Making a bootstrap see the offset charge of a Cooper-pair box with Josephson energy −cos φ − cos 2φ + 2 cos 3φ

An island has H = 4(n − g)² + V in units of e²/2C, with V = −cos φ − cos 2φ + 2 cos 3φ and offset charge g = 0.5. The phase has period 2π, and n = −i d/dφ counts Cooper pairs, with no cut-off. Bound the ground energy E₀.

Bounds, including those on the charging energy, ε and the shift, are rounded outwards (lower ones down, upper ones up). Gaps and percentages come from the printed numbers.

The charging energy is 4n² − 4n + 1. With u = exp(iφ), n − g has the same commutators as n, so squares alone can't prove more than the ground energy at g = 0. But charges are integers, which makes P = n(n − 1) nonnegative.

Subtracting
  2.6n(n − 1)
leaves the charging energy 1.4n² − 1.4n + 1, which is at least 0.65 for all real n. Its offset can only raise the energy, so E₀ ≥ 0.65 + min ε, where ε is the local energy of any exp F under 1.4n² + V. Take
  F = 0.46 cos φ + 0.06 cos 2φ − 0.13 cos 3φ
  ∂F = −0.46 sin φ − 0.12 sin 2φ + 0.39 sin 3φ
  ε = −0.26467 − 0.36776 cos φ − 0.26472 cos 2φ + 0.43928 cos 3φ − 0.24108 cos 4φ − 0.06552 cos 5φ + 0.10647 cos 6φ
A sum of squares proves ε ≥ −0.68, so E₀ ≥ −0.03. On the charge states −1, 0, 1, 2,
  H = [9, −0.5, −0.5, 1; −0.5, 1, −0.5, −0.5; −0.5, −0.5, 1, −0.5; 1, −0.5, −0.5, 9],
and the vector (0.1, 1, 1, 0.1) gives E₀ ≤ 0.397.

Level L imposes ⟨O†O⟩ ≥ 0 on products of up to L of V's exponentials, or up to L − 1 and one charge, and ⟨O†PO⟩ ≥ 0 on products of up to L − 1. The duals are checked exactly. The gap is the distance to the best upper bound, relative to the shift E₀(g) − E₀(0) ≈ 0.575.

L | free moments | lower bound without P | with P | gap | seconds
1 | 11 | −0.35 | −0.01 | 0.66 | 0.01
2 | 29 | −0.206 | 0.344 | 0.043 | 0.05
3 | 47 | −0.2057 | 0.3582 | 0.019 | 0.1
4 | 65 | −0.2057 | 0.3584 | 0.018 | 0.4
5 | 83 | −0.2057 | 0.3584 | 0.018 | 0.9
6 | 101 | −0.2057 | 0.3584 | 0.018 | 2
7 | 119 | −0.2057 | 0.3584 | 0.018 | 4
8 | 137 | −0.2057 | 0.3584 | 0.018 | 6

A trial state with |n| ≤ 30 gives E₀ ≤ 0.369. At g = 0, the last bound without P and a similar trial state put E₀(0) in [−0.2057, −0.2056], so the shift lies in [0.5640, 0.5747]. At level 2 the heaviest term with P is about 2.9 O†PO, with O ≈ 1 − 0.1u − 0.1u⁻¹, rounded to tenths and without any smaller terms.

kept at level 3 (selected cases) | lower bound | part of the full gain
no P | −0.2057 | 0%
only ⟨P⟩ ≥ 0 | 0.1482 | 62.8%
⟨O†PO⟩ with up to one exponential | 0.3452 | 97.7%
everything | 0.3582 | 100%

The last optimum without P has ⟨n⟩ = g and ⟨n(n − 1)⟩ = −0.20, which no integer charge allows.

As the offset varies:

g | E₀, from level 3 and a trial state
0.1 | [−0.170955, −0.170953]
0.2 | [−0.069324, −0.069319]
0.3 | [0.089174, 0.089204]
0.4 | [0.270848, 0.270904]